A particle in a floor plan of eight rectangles

· A B C ·
D E F G H

The columns are 1, 1, 2, 2 and 2 wide, and the rows, from the top, 1 and 1 high. Bound the lowest eigenvalue λ of the continuum −∇² in the lettered region, with ψ = 0 on its walls. How is the kinetic energy shared between the directions?

Bounds, including the ranges in percent, are rounded outwards (lower ones down, upper ones up). Gaps and those ranges come from the printed bounds.

Enlarging the region lowers λ, so the enclosing 8×2 box gives λ ≥ π²(1/64 + 1/4) ≥ 2.621. Rounding it into a disc of the same area 13 also lowers it (Faber–Krahn), so λ ≥ 2.4048²π/13 ≥ 1.397. Along a wall-to-wall chord of length ℓ, the kinetic energy is at least π²/ℓ² per unit probability. Summed over the axis-parallel chords through a point, 1/ℓ² is 1/64 + 1/4 = 17/64 in E, F and G; 1/25 + 1/4 = 29/100 in A, B and C; 1/64 + 1 = 65/64 in D and H. So λ ≥ 17π²/64 ≥ 2.621.

The inscribed 5×2 rectangle ABCEFG gives λ ≤ 29π²/100 ≤ 2.863. A better trial state mixes the normalized ground states of two rectangles, each extended by zero: u₁ on ABCEFG (5×2, level 2.863) and u₂ on DEFGH (8×1, level 10.03). Where they overlap, (∫uᵢuⱼ, ∫∇uᵢ·∇uⱼ) is (0.540, 1.42) for u₁u₂. These are rounded to the safe side, and ψ = 50u₁ + u₂ has ∫ψ² ≥ 2555 and ∫|∇ψ|² ≤ 7309.53, so λ ≤ 2.861.

Hersch's method gives each shared edge its own number p, and adds p∫ψ² over that edge to the energy on one side and −p∫ψ² on the other, which changes nothing in total. Each rectangle then separates into intervals with these Robin coefficients at their ends (∞ at walls), and λ is at least the lowest rectangle's level. The table gives each interval's two coefficients and its ground state, with rounded constants and coordinates measured within the rectangle, and adds up the exact levels, each rounded down.

rectangle | x ends: ground state | y ends: ground state | level ≥
A | (∞, −0.72): sin(0.891x) | (−0.21, ∞): sin(1.42(1−y)) | 0.794 + 2.028 = 2.822
B | (0.72, 0.15): cos(0.576x − 0.90) | (0.01, ∞): sin(1.58(1−y)) | 0.331 + 2.487 = 2.818
C | (−0.15, ∞): sin(0.676(2−x)) | (−0.05, ∞): sin(1.54(1−y)) | 0.457 + 2.366 = 2.823
D | (∞, −2.68): sinh(2.65x) | (∞, ∞): sin(πy) | −7.042 + 9.869 = 2.827
E | (2.68, −0.75): sinh(0.221x + 0.083) | (∞, 0.21): sin(1.69y) | −0.049 + 2.870 = 2.821
F | (0.75, 0.2): cos(0.605x − 0.89) | (∞, −0.01): sin(1.56y) | 0.366 + 2.447 = 2.813
G | (−0.2, 2.65): sin(0.502(2−x) + 0.19) | (∞, 0.05): sin(1.60y) | 0.252 + 2.566 = 2.818
H | (−2.65, ∞): sinh(2.65(2−x)) | (∞, ∞): sin(πy) | −7.022 + 9.869 = 2.847

Hence λ ≥ 2.813, set by F. Subdividing tightens this. Each row below uses the optimal p on its grid for the lower bound, and Rayleigh–Ritz with piecewise biquadratic functions for the upper one. Graded parts grow as 1:3:5:… from both ends.

parts per side | numbers p | functions | lower | upper | gap/upper | time
1 | 9 | 19 | 2.818 | 2.860 | 1.5% | 7 ms
2 equal | 50 | 101 | 2.824 | 2.839 | 0.53% | 20 ms
4 equal | 228 | 457 | 2.8294 | 2.8359 | 0.23% | 30 ms
8 equal | 968 | 1937 | 2.8322 | 2.8353 | 0.11% | 0.1 s
8 graded | 968 | 1937 | 2.8336 | 2.8350 | 0.049% | 0.1 s
16 graded | 3984 | 7969 | 2.83451 | 2.83490 | 0.014% | 0.5 s

The certificate's 2.813 closes 90% of the gap between the chords' 2.621 and the upper bound 2.83490.

Let T be the ground state's kinetic energy along the x axis. Multiplying that term by t is the same as dividing lengths along the axis by √t, and the new level is at most 2.83490 + (t − 1)T.

t | lower | upper | hence
0.25 | 2.5625 | 2.5627 | T ≤ 0.364
0.64 | 2.7056 | 2.7061 | T ≤ 0.360
0.81 | 2.7667 | 2.7673 | T ≤ 0.359
1.21 | 2.9080 | 2.9089 | T ≥ 0.348
1.44 | 2.9880 | 2.9891 | T ≥ 0.347
4 | 3.8332 | 3.8366 | T ≥ 0.332

With 2.83451 ≤ λ ≤ 2.83490, T is 12% to 13% of λ along x (the best trial state has 12.5%).